Deep tunnelling of CD₃ in 2-methoxypyrrole

The CD₃ group of 2-methoxypyrrole (SMILES COc1ccc[nH]1), with the dihedral N–C–O–C near 175°, turns about its C–O bond. In cm⁻¹, on 2π-periodic functions,

H = −2.77 d²/dφ² + V, V = 1073(1 − cos 3φ)/2 − 124(1 − cos 6φ)/2.

V was fitted to MP2/def2-TZVP energies along a relaxed scan, and F = 2.77 comes from the reduced moment of inertia; the rounded numbers define H.

The ground state, of energy E₀, has period 2π/3. The lowest level whose state gains a phase exp(2πi/3) over that angle lies higher by δ. Bound δ without subtracting two energies. All claims are about this model, not about experiment.

Bounds on E₀, δ and the integrals M and R are rounded outwards (lower ones down, upper ones up), but the tabulated q± and ψ± to the nearest. Ratios, percentages and bounds on δ come from the printed numbers.

Put θ = 3φ, let ψ be the ground state, and write M = ∫ψ² dθ and R = ∫ψ⁻² dθ over one period. Write the other state as fψ, with f(θ + 2π) = exp(2πi/3)f(θ). Then δ = min 24.93∫ψ²|f′|²/∫ψ²|f|². Over any period f changes by √3|f|, so by Cauchy–Schwarz 3|f|² ≤ R∫ψ²|f′|², and δ ≥ 74.79/(MR). Since 4·124 < 1073, V rises all the way from θ = 0 to π, and ψ falls. Now try f = 1 + (exp(2πi/3) − 1)t, with t(θ) = R⁻¹∫₀^θ ψ⁻². It has |f|² = 1 − 3t(1 − t), and ψ²t ≤ θ/R up to π, so ∫ψ²|f|² ≥ M − 3π²/R and δ ≤ 74.79/(MR − 3π²).

A rough E₀ is enough. With c = cos θ, exp(2.4c) has local energy 268.9032 − 476.668c + 267.5968c² ≥ 56.6, which is Barta's lower bound. The state cos^10(θ/2) has ⟨c⟩ = 10/11 and energy 24.93·10²/76 + 1073/22 − 124·21/(11·12) ≈ 32.80 + 48.77 − 19.73. So 56.6 ≤ E₀ ≤ 61.9.

Start at the barrier top with ψ = 1, ψ′ = 0, and follow ψ″ = qψ, q = (V − E₀)/24.93, into the well. By Sturm's comparison a larger q makes ψ larger. On 6 steps of 30°, use q₊ = (max V − 56.6)/24.93 or q₋ = (min V − 61.9)/24.93, with values of ψ± at each step's end:

θ | V | q₋ | q₊ | ψ₋ | ψ₊
180° to 150° | 1073.0 to 970.1 | 36.43 | 40.77 | 11.8 | 14.2
150° to 120° | 970.1 to 711.8 | 26.07 | 36.64 | 186 | 346
120° to 90° | 711.8 to 412.5 | 14.06 | 26.28 | 1560 | 5520
90° to 60° | 412.5 to 175.3 | 4.547 | 14.28 | 6410 | 47000
60° to 30° | 175.3 to 40.9 | −0.8433 | 4.759 | 13000 | 196000
30° to 0° | 40.9 to 0.0 | −2.483 | −0.6307 | held | 410000

The first entries are cosh(6.036π/6) and cosh(6.385π/6). ψ₋ is held constant from the step on which it would turn down, since the true ψ keeps rising. Integrating exactly, M ≤ 2∫ψ₊² ≤ 1.18×10¹¹ and R ≤ 2∫ψ₋⁻² ≤ 0.332, which already proves δ ≥ 1.90×10⁻⁹ cm⁻¹. The table refines the steps, and its starred rows use 61.767 ≤ E₀ ≤ 61.769, from 11 plane waves and a Schur complement.

steps | M | R | δ | upper/lower | time
6 | [2.99×10⁸, 1.18×10¹¹] | [0.313, 0.332] | [1.90×10⁻⁹, 8.00×10⁻⁷] | 420 | 1 ms
20 | [2.71×10⁹, 1.79×10¹⁰] | [0.3135, 0.3164] | [1.32×10⁻⁸, 8.81×10⁻⁸] | 6.7 | 2 ms
100 | [5.47×10⁹, 9.08×10⁹] | [0.3138, 0.3150] | [2.61×10⁻⁸, 4.36×10⁻⁸] | 1.67 | 7 ms
500 | [6.28×10⁹, 7.92×10⁹] | [0.31394, 0.31484] | [2.99×10⁻⁸, 3.80×10⁻⁸] | 1.27 | 40 ms
2500 | [6.46×10⁹, 7.71×10⁹] | [0.31397, 0.31482] | [3.08×10⁻⁸, 3.69×10⁻⁸] | 1.20 | 200 ms
2500* | [6.487×10⁹, 6.578×10⁹] | [0.314780, 0.314794] | [3.611×10⁻⁸, 3.663×10⁻⁸] | 1.014 | 200 ms
20000* | [6.526×10⁹, 6.539×10⁹] | [0.3147861, 0.3147880] | [3.6334×10⁻⁸, 3.6407×10⁻⁸] | 1.0020 | 1.4 s

At 2500 steps the rough E₀ accounts for 92% of ln(upper/lower). In the end E₀ is known to 0.002 cm⁻¹ and δ to 7.3×10⁻¹¹, or 0.20% of itself; subtraction would need both levels to 13 digits (uncertified, it gives 3.6372×10⁻⁸). Half a tunnelling period of the CD₃ group in 2-methoxypyrrole is about 0.00046 s. Mathieu's deep-well formula 149.58·√(2/π)·s^(3/4)·exp(−4√s), with s = 1073/24.93 ≈ 43.0405 and the term −124(1 − cos 6φ)/2 ignored, gives 8.04×10⁻⁹, or 0.221 times the lower bound.

Gaps and ratios use the printed bounds unless stated. Intermediate decimals and uncertified values are each rounded from full precision. The final bounds are the row with 20000 steps, and the worked staircase is the first row.